A ferromagnet with one antiferromagnetic bond on a graph of eight sites and ten bonds

For spins ½, Dᵢⱼ = 1/4 − Sᵢ·Sⱼ projects a pair on its singlet. Up to which K is the polarized state, of energy 0, a ground state?
  (a) H = D₁₂ + 2D₁₃ + 2D₂₄ + D₃₅ + D₃₆ + D₄₇ + 4D₅₆ + D₅₈ + 2D₇₈ − K·D₆₈
  (b) H = D₁₂ + 2D₁₃ + D₂₄ + D₃₆ + D₄₇ + 2D₅₆ + D₅₈ + D₆₈ + 2D₇₈ − K·D₃₅
  (c) H = D₁₂ + 3D₁₃ + 3D₂₄ + 2D₃₅ + 2D₃₆ + 3D₅₆ + 2D₅₈ + 2D₆₈ + 3D₇₈ − K·D₄₇
  (d) H = D₁₂ + D₁₃ + D₂₄ + D₃₅ + D₃₆ + D₄₇ + 4D₅₆ + D₆₈ + D₇₈ − K·D₅₈

Bounds are rounded outwards (lower ones down, upper ones up).

(a) By the octopus inequality of Caputo, Liggett and Richthammer, a star of positive couplings obeys Σᵢ JᵢDₖᵢ ≥ Σ JᵢJⱼDᵢⱼ/ΣJ, summed over the pairs of its ends, just as a star of conductances equals a mesh. Remove sites 1, 2, 4, 7, 3 and 5 in turn:
  D₁₂ + 2D₁₃ ≥ (2/3)D₂₃
  (2/3)D₂₃ + 2D₂₄ ≥ (1/2)D₃₄
  (1/2)D₃₄ + D₄₇ ≥ (1/3)D₃₇
  (1/3)D₃₇ + 2D₇₈ ≥ (2/7)D₃₈
  D₃₅ + D₃₆ + (2/7)D₃₈ ≥ (7/16)D₅₆ + (1/8)D₅₈ + (1/8)D₆₈, making (71/16)D₅₆ and (9/8)D₅₈
  (71/16)D₅₆ + (9/8)D₅₈ ≥ (639/712)D₆₈, making (91/89)D₆₈
So H ≥ (91/89 − K)D₆₈, whatever the number of flipped spins.

One flipped spin with amplitudes cᵢ has 2⟨ψ|Dᵢⱼ|ψ⟩ = (cᵢ − cⱼ)². Take the network's voltages, in reverse order: c₆ = 89, c₈ = 0,
  c₅ = (71c₆ + 18c₈)/89 = 71
  c₃ = (7c₅ + 7c₆ + 2c₈)/16 = 70
  c₇ = (6c₈ + c₃)/7 = 10
  c₄ = (2c₇ + c₃)/3 = 30
  c₂ = (3c₄ + c₃)/4 = 40
  c₁ = (c₂ + 2c₃)/3 = 60
Then 2⟨ψ|H|ψ⟩ = 20² + 2·10² + 2·10² + 1² + 19² + 20² + 4·18² + 71² + 2·10² − 89²K = 8099 − 7921K. The threshold is exactly K = 91/89 ≈ 1.0225.

Subtracting the mean of c leaves this unchanged, and makes the squared norm 24062 − 370²/8 = 13899/2. At K = 2, then, the ground-state energy is at least 91/89 − 2 = −87/89 ≥ −0.9776 and at most (8099 − 15842)/(2·(13899/2)) = −2581/4633 ≤ −0.5570. Numerically (uncertified) it is −0.673.

(b) Remove sites 1, 2, 4, 7, 6 and 8 in turn:
  D₁₂ + 2D₁₃ ≥ (2/3)D₂₃
  (2/3)D₂₃ + D₂₄ ≥ (2/5)D₃₄
  (2/5)D₃₄ + D₄₇ ≥ (2/7)D₃₇
  (2/7)D₃₇ + 2D₇₈ ≥ (1/4)D₃₈
  D₃₆ + 2D₅₆ + D₆₈ ≥ (1/2)D₃₅ + (1/4)D₃₈ + (1/2)D₅₈, making (1/2)D₃₈ and (3/2)D₅₈
  (1/2)D₃₈ + (3/2)D₅₈ ≥ (3/8)D₃₅, making (7/8)D₃₅
So H ≥ (7/8 − K)D₃₅.

The voltages are c₃ = 32, c₅ = 0,
  c₈ = (3c₅ + c₃)/4 = 8
  c₆ = (c₃ + 2c₅ + c₈)/4 = 10
  c₇ = (7c₈ + c₃)/8 = 11
  c₄ = (5c₇ + 2c₃)/7 = 17
  c₂ = (3c₄ + 2c₃)/5 = 23
  c₁ = (c₂ + 2c₃)/3 = 29
Then 2⟨ψ|H|ψ⟩ = 6² + 2·3² + 6² + 22² + 6² + 2·10² + 8² + 2² + 2·3² − 32²K = 896 − 1024K. The threshold is exactly K = 7/8 = 0.875.

The squared norm becomes 2968 − 130²/8 = 1711/2. At K = 1, then, the ground-state energy is at least 7/8 − 1 = −1/8 = −0.125 and at most (896 − 1024)/(2·(1711/2)) = −128/1711 ≤ −0.0748. Numerically it is −0.078.

(c) Remove sites 1, 2, 3, 5, 6 and 8 in turn:
  D₁₂ + 3D₁₃ ≥ (3/4)D₂₃
  (3/4)D₂₃ + 3D₂₄ ≥ (3/5)D₃₄
  (3/5)D₃₄ + 2D₃₅ + 2D₃₆ ≥ (6/23)D₄₅ + (6/23)D₄₆ + (20/23)D₅₆, making (89/23)D₅₆
  (6/23)D₄₅ + (89/23)D₅₆ + 2D₅₈ ≥ (178/1081)D₄₆ + (4/47)D₄₈ + (178/141)D₆₈, making (20/47)D₄₆ and (460/141)D₆₈
  (20/47)D₄₆ + (460/141)D₆₈ ≥ (230/611)D₄₈, making (6/13)D₄₈
  (6/13)D₄₈ + 3D₇₈ ≥ (2/5)D₄₇
So H ≥ (2/5 − K)D₄₇.

The voltages are c₄ = 30, c₇ = 0,
  c₈ = (13c₇ + 2c₄)/15 = 4
  c₆ = (23c₈ + 3c₄)/26 = 7
  c₅ = (89c₆ + 46c₈ + 6c₄)/141 = 7
  c₃ = (10c₅ + 10c₆ + 3c₄)/23 = 10
  c₂ = (4c₄ + c₃)/5 = 26
  c₁ = (c₂ + 3c₃)/4 = 14
Then 2⟨ψ|H|ψ⟩ = 12² + 3·4² + 3·4² + 2·3² + 2·3² + 2·3² + 2·3² + 3·4² − 30²K = 360 − 900K. The threshold is exactly K = 2/5 = 0.4.

The squared norm becomes 1986 − 98²/8 = 1571/2. At K = 1, then, the ground-state energy is at least 2/5 − 1 = −3/5 = −0.6 and at most (360 − 900)/(2·(1571/2)) = −540/1571 ≤ −0.3437. Numerically it is −0.384.

(d) Remove sites 1, 2, 4, 7, 3 and 6 in turn:
  D₁₂ + D₁₃ ≥ (1/2)D₂₃
  (1/2)D₂₃ + D₂₄ ≥ (1/3)D₃₄
  (1/3)D₃₄ + D₄₇ ≥ (1/4)D₃₇
  (1/4)D₃₇ + D₇₈ ≥ (1/5)D₃₈
  D₃₅ + D₃₆ + (1/5)D₃₈ ≥ (5/11)D₅₆ + (1/11)D₅₈ + (1/11)D₆₈, making (49/11)D₅₆ and (12/11)D₆₈
  (49/11)D₅₆ + (12/11)D₆₈ ≥ (588/671)D₅₈, making (59/61)D₅₈
So H ≥ (59/61 − K)D₅₈.

The voltages are c₅ = 61, c₈ = 0,
  c₆ = (49c₅ + 12c₈)/61 = 49
  c₃ = (5c₅ + 5c₆ + c₈)/11 = 50
  c₇ = (4c₈ + c₃)/5 = 10
  c₄ = (3c₇ + c₃)/4 = 20
  c₂ = (2c₄ + c₃)/3 = 30
  c₁ = (c₂ + c₃)/2 = 40
Then 2⟨ψ|H|ψ⟩ = 10² + 10² + 10² + 11² + 1² + 10² + 4·12² + 49² + 10² − 61²K = 3599 − 3721K. The threshold is exactly K = 59/61 ≈ 0.9672.

The squared norm becomes 11622 − 260²/8 = 3172. At K = 1, then, the ground-state energy is at least 59/61 − 1 = −2/61 ≥ −0.0328 and at most (3599 − 3721)/(2·3172) = −1/52 ≤ −0.0192. Numerically it is −0.0195.